Local energies for hard-core bosons on a graph of six sites and seven bonds

The bonds ⟨ij⟩ are 1–2, 1–3, 2–3, 3–4, 3–5, 3–6, 5–6. N bosons, at most one to a site, have H = Σ [V nᵢnⱼ − t(bᵢ†bⱼ + bⱼ†bᵢ)]. Enclose the lowest eigenvalue E₀ for
  (a) N = 4; t = 1; V = −1
  (b) N = 4; t = 1; V = 6
  (c) N = 4; t = 2; V = 1

Bounds are rounded outwards (lower ones down, upper ones up). Percentages come from the rounded numbers as printed.

(a) No off-diagonal element is positive, so by Perron–Frobenius some ground state is nonnegative and has every symmetry. Up to the site permutations (1 5 2 6) and (1 2), the amplitudes (with their weights) are ψ₁ on 111100 (2), ψ₂ on 111010 (4), ψ₃ on 110110 (4), ψ₄ on 110011 (1), ψ₅ on 101110 (4). The weight w counts the configurations that share an amplitude. H is symmetric for the squared norm Σ wψ², and ⟨H⟩ = Σ wψ(Hψ)/Σ wψ². On the amplitudes, H acts as
  (Hψ)₁ = −4ψ₁ − 2ψ₃
  (Hψ)₂ = −5ψ₂ − ψ₃ − ψ₄
  (Hψ)₃ = −ψ₁ − ψ₂ − 2ψ₃ − 2ψ₅
  (Hψ)₄ = −4ψ₂ − 2ψ₄
  (Hψ)₅ = −2ψ₃ − 5ψ₅
The row sums are −6, −7, −6, −6, −7, so E₀ ≥ −7 (Gershgorin).

For any positive ψ, the lowest level is a weighted average of the entry-by-entry ratios Hψ/ψ, as the overlap of ψ with that nonnegative ground state shows. So the least ratio is a lower bound (Barta), while ⟨H⟩ is an upper bound. ψ = (3, 6, 4, 6, 5) gives Hψ = (−20, −40, −27, −36, −33), with ratios of about −6.67, −6.67, −6.75, −6, −6.6. The least gives E₀ ≥ −27/4 = −6.75, and ⟨H⟩ = (−120 − 960 − 432 − 216 − 660)/(18 + 144 + 64 + 36 + 100) = −1194/181 ≤ −6.5966.

ψ = (10, 18, 13, 16, 16) gives Hψ = (−66, −119, −86, −104, −106), with ratios of about −6.6, −6.61, −6.62, −6.5, −6.625. The least gives E₀ ≥ −53/8 = −6.625, and ⟨H⟩ = (−1320 − 8568 − 4472 − 1664 − 6784)/(200 + 1296 + 676 + 256 + 1024) = −5702/863 ≤ −6.6071.

ψ = (48, 84, 62, 73, 77) gives Hψ = (−316, −555, −410, −482, −509), with ratios of about −6.58, −6.61, −6.61, −6.60, −6.61. The least gives E₀ ≥ −205/31 ≥ −6.6130, and ⟨H⟩ = (−30336 − 186480 − 101680 − 35186 − 156772)/(4608 + 28224 + 15376 + 5329 + 23716) ≤ −6.6075.

Hence −6.6130 ≤ E₀ ≤ −6.6075, a gap of 0.21% of the trial energy's depth below the best unsymmetrized configuration (at −4). Numerically (uncertified) E₀ ≈ −6.60758, so the lower bound has 99% of the slack.

(b) Now
  (Hψ)₁ = 24ψ₁ − 2ψ₃
  (Hψ)₂ = 23ψ₂ − ψ₃ − ψ₄
  (Hψ)₃ = −ψ₁ − ψ₂ + 5ψ₃ − 2ψ₅
  (Hψ)₄ = −4ψ₂ + 12ψ₄
  (Hψ)₅ = −2ψ₃ + 16ψ₅
The row sums are 22, 21, 1, 8, 14, so E₀ ≥ 1.

ψ = (1, 1, 5, 1, 1) gives Hψ = (14, 17, 21, 8, 6), with ratios 14, 17, 4.2, 8, 6. The least gives E₀ ≥ 21/5 = 4.2, and ⟨H⟩ = (28 + 68 + 420 + 8 + 24)/(2 + 4 + 100 + 1 + 4) = 548/111 ≤ 4.9370.

ψ = (2, 1, 17, 1, 3) gives Hψ = (14, 5, 76, 8, 14), with ratios of about 7, 5, 4.47, 8, 4.67. The least gives E₀ ≥ 76/17 ≥ 4.4705, and ⟨H⟩ = (56 + 20 + 5168 + 8 + 168)/(8 + 4 + 1156 + 1 + 36) = 1084/241 ≤ 4.4980.

ψ = (9, 5, 86, 3, 15) gives Hψ = (44, 26, 386, 16, 68), with ratios of about 4.89, 5.2, 4.49, 5.33, 4.53. The least gives E₀ ≥ 193/43 ≥ 4.4883, and ⟨H⟩ = (792 + 520 + 132784 + 48 + 4080)/(162 + 100 + 29584 + 9 + 900) ≤ 4.4944.

Hence 4.4883 ≤ E₀ ≤ 4.4944, a gap of 0.41% of the trial energy's depth below the best unsymmetrized configuration (at 6). Numerically E₀ ≈ 4.49418, so the lower bound has 96% of the slack.

(c) Now
  (Hψ)₁ = 4ψ₁ − 4ψ₃
  (Hψ)₂ = 2ψ₂ − 2ψ₃ − 2ψ₄
  (Hψ)₃ = −2ψ₁ − 2ψ₂ − ψ₃ − 4ψ₅
  (Hψ)₄ = −8ψ₂ + 2ψ₄
  (Hψ)₅ = −4ψ₃ − ψ₅
The row sums are 0, −2, −9, −6, −5, so E₀ ≥ −9.

ψ = (2, 2, 5, 2, 4) gives Hψ = (−12, −10, −29, −12, −24), with ratios −6, −5, −5.8, −6, −6. The least gives E₀ ≥ −6, and ⟨H⟩ = (−48 − 80 − 580 − 24 − 384)/(8 + 16 + 100 + 4 + 64) = −93/16 = −5.8125.

ψ = (33, 29, 81, 30, 67) gives Hψ = (−192, −164, −473, −172, −391), with ratios of about −5.82, −5.66, −5.84, −5.73, −5.84. The least gives E₀ ≥ −473/81 ≥ −5.8396, and ⟨H⟩ = (−12672 − 19024 − 153252 − 5160 − 104788)/(2178 + 3364 + 26244 + 900 + 17956) ≤ −5.8231.

Hence −5.8396 ≤ E₀ ≤ −5.8231, a gap of 0.24% of the trial energy's depth below the best unsymmetrized configuration (at 1). Numerically E₀ ≈ −5.8236, so the lower bound has 97% of the slack.